Glauber dynamics of the Ising model with mixed couplings on the star lattice 3.12.12

Every site of the star lattice 3.12.12 (each site has 2 triangle bonds and 1 linking bond) has a spin + or −. A configuration's weight has a factor 10/9 per triangle bond with equal spins and 1/6 per linking bond with equal spins. At rate 1 each site is redrawn given the rest. Bound the generator's least nonzero decay rate Δ, for all large periodic systems whose sides are multiples of 6 cells.

All bounds and ranges are rounded outwards (lower limits down, upper ones up). The percentage width comes from the printed bounds.

Dobrushin's bound. A one-site difference between two coupled copies heals at rate 1. It spreads to a neighbour no faster than its influence, the total variation by which it changes that neighbour's law. So Δ ≥ 1 − Σ influence. Throughout, outside neighbours are treated as independent, even if shared or adjacent, which only adds cases. A site's law, as one neighbour (the partner) changes, with one row for each value of its odds:
other neighbours | odds +:− without the partner | P(+) if the partner is +, − | influence (decimals rounded up)
triangle bond:
triangle +, linking + | 5:27 | 50/293, 1/7 | 57/2051
triangle +, linking − | 20:3 | 200/227, 6/7 | 38/1589
triangle −, linking + | 3:20 | 1/7, 27/227 | 38/1589
triangle −, linking − | 27:5 | 6/7, 243/293 | 57/2051
linking bond:
triangle ++ | 100:81 | 50/293, 200/227 | 0.7105
triangle +− | 1:1 | 1/7, 6/7 | 5/7
triangle −− | 81:100 | 27/227, 243/293 | 0.7105
Here 1 − (2·57/2051 + 1·5/7) gives Δ ≥ 0.230.

Pairs. Minus the generator is a sum H of projectors hₓ = 1 − (conditional average over site x), which commute unless adjacent, so H² ≥ H + Σ{h,h′} over bonds. Also {h,h′} ≥ −c(h + h′), with c the two sites' maximal correlation given the rest. The largest distinct values:
bond | their odds without each other | joint weights | c²
triangle | 5:27, 5:27 | [[50,243], [243,1458]] | 13851²/(293·1701·293·1701) = 3249/4206601
linking | 1:1, 1:1 | [[1,6], [6,1]] | 35²/(7·7·7·7) = 25/49
So the largest c on each bond equals the largest influence, and this gains nothing on Dobrushin.

Clusters. A semidefinite program shares the products in H² among the bonds and the connected sets of k sites, so that each set's Σb{h,h′} + Σah is ≥ 0 for every boundary. Then Δ ≥ 1 − Σa, summed over the sets that contain a site.
k | shapes | boundary cases | Δ ≥ (each a constant) | Δ ≥ (each a depends on the neighbours) | unknowns in the latter | seconds
2 | 2 | 16 | 0.2301 | 0.2344 | 14 | 0.02
3 | 2 | 44 | 0.2335 | 0.23576 | 46 | 0.05
4 | 3 | 82 | 0.2350 | 0.23611 | 76 | 0.4
5 | 3 | 148 | 0.23529 | 0.23612 | 125 | 5
Without the positive products of non-neighbours, k = 5 gives 0.23603.

Upper bound. Δ ≤ ⟨H²⟩/⟨H⟩ for any test function. Take Σεₓuₓ, with u = 1, −1 on +, − and ε changing sign across linking bonds only. With dₓ = hₓuₓ, the ratio is 1 + 2Σ_bonds Re(ε*ε′)⟨dd′⟩/Σ_sites |ε|²⟨d²⟩. Each average lies between its extremes over all boundary conditions of a surrounding patch:
patch | ⟨d²⟩ | ⟨dd′⟩ triangle | ⟨dd′⟩ linking | Δ ≤
6 sites (0.01 s) | 0.487 to 0.489 | −0.0126 to −0.01256 | 0.343 to 0.35 | 0.248
10 sites (0.02 s) | 0.488 to 0.4888 | −0.0126 to −0.01257 | 0.3478 to 0.34788 | 0.23703
14 sites (0.03 s) | 0.48835 to 0.48843 | −0.012595 to −0.012585 | 0.34781 to 0.34787 | 0.23637
20 sites (0.6 s) | 0.488389 to 0.488397 | −0.012591 to −0.01259 | 0.34783 to 0.34787 | 0.23626
Per cell, the last is 1 + (−12·0.01259 − 6·0.34783)/(6·0.488397). So 0.23612 ≤ Δ ≤ 0.23626, a width of 0.059% of the upper bound.